Delsarte–Yudin bounds for 36 axes on ℝP² with the flat-topped repulsion exp(−(r/0.6)⁴)

N = 36 undirected axes in ℝ³ act as classical particles. Two at an angle θ have the distance r = sin θ. The energy E sums exp(−(r/0.6)⁴) over all 630 pairs, and E₀ is its minimum. Particles may coincide.

Bounds are rounded outwards (lower ones down, upper ones up). Gaps and the slack on the trial come from the printed bounds.

Write exp(−(r/0.6)⁴) as f(t), with t = cos²θ. The zonal polynomials of ℝP² are P₁ = (3t − 1)/2, P₂ = (35t² − 30t + 3)/8, P₃ = (231t³ − 315t² + 105t − 5)/16, P₄ = (6435t⁴ − 12012t³ + 6930t² − 1260t + 35)/128, P₅ = (46189t⁵ − 109395t⁴ + 90090t³ − 30030t² + 3465t − 63)/256, … By the addition theorem, each structure factor S_k = 1 + (1/18) Σ_pairs P_k(t) is a sum of squares. For h = Σ c_k P_k,
E = 648 c₀ − 18 h(1) + Σ_pairs (f − h) + 18 Σ_(k≥1) c_k S_k,
so E₀ ≥ 648 c₀ − 18 h(1) if h ≤ f and c₁, c₂, … ≥ 0. Numerically f = 0.182 + 0.607 P₁ + 0.368 P₂ − 0.0126 P₃ − 0.114 P₄ − 0.0447 P₅ + 0.00510 P₆ + … The negative P₃ term rules out h = f.

Linear programs find h, and interval arithmetic proves h ≤ f. The dual optimum (uncertified) gives a particle w partners at each contact point t, and its first negative S_k shows the least degree worth trying next.
degree | t (w) with w ≥ 0.01 | f(t) | lower bound | next S_k ≤ −0.002 (k ≤ 30) | seconds
1 | 0.314 (35) | 0.026 | 16.7 | S₂ = −12 | 0.06
2 | 0 (13.6), 0.462 (19.3), 1 (2.1) | 0.0004, 0.107, 1 | 74.76 | S₃ = −2.3 | 0.04
3 | 0 (12.8), 0.429 (19.6), 1 (2.6) | 0.0004, 0.081, 1 | 75.30 | S₅ = −1.4 | 0.06
5 | 0.007 (13.3), 0.437 (19.2), 1 (2.5) | 0.0005, 0.087, 1 | 75.76 | – | 0.05

The best of 300 descents puts the particles on 10 sites, to within r = 0.02: 6 sites holding 4 and 4 sites holding 3. Pairs of sites lie at t = 0 (×5), 0.007 (×8), 0.018 (×4), 0.101 (×2), 0.341 (×4), 0.432 (×8), 0.434 (×4), 0.466 (×8), 0.533 (×2). Its S_k start 0.0016, 0.029, 1.0, 11, 0.71, 1.3. Its verified energy gives 75.76 ≤ E₀ ≤ 77.77. Random positions average 114.78, so the correlation energy (the amount that the upper bound saves) is 37.01. Relative to the correlation energy, the gap is 165% at degree 1, 8.1% at 2, 6.7% at 3 and 5.4% at 5.

A short certificate is exactly
h = 0.1446 + 0.495 P₁ + 0.312 P₂ + 0.029 P₃ + 0.019 P₅,
with h ≤ f proved on 11 subintervals. It has h(1) = 0.9996 against f(1) = 1, so E₀ ≥ 75.70. Its slack on the trial is 2.07. From unrounded values, the S_k supply 45.7% of that, including S₂ (7.8%), S₃ (25.4%) and S₅ (11.8%). The table shares out the rest, assigning the trial's pairs to the nearest local minimum of f − h.
t | P₁, P₂, P₃, P₅ | f | h | pairs | share of slack
0.005 | −0.493, 0.356, −0.28, −0.181 | 0.0005 | 0.0004 | 244 | 13.1%
0.436 | 0.154, −0.428, 0.003, −0.076 | 0.0859 | 0.0858 | 338 | 40.3%
1 | 1, 1, 1, 1 | 1.0000 | 0.9996 | 48 | 0.9%

The same h gives E₀ ≥ 0.0723N² − 0.4998N for every N.
N | lower | trial's sites × occupancy | upper
34 | 66.58 | 4×4 + 6×3 | 68.79
35 | 71.07 | 5×4 + 5×3 | 73.10
36 | 75.70 | 6×4 + 4×3 | 77.77
37 | 80.48 | 7×4 + 3×3 | 82.75
38 | 85.40 | 8×4 + 2×3 | 87.78

Must particles come close? If all pairs have r ≥ r₀, h ≤ f is only needed there, and degree 30 gives E ≥ 75.82 for r₀ = 0.02, E ≥ 76.28 for r₀ = 0.05 and E ≥ 78.31 for r₀ = 0.1. The last exceeds the upper bound, so every ground state has a pair with r < 0.1.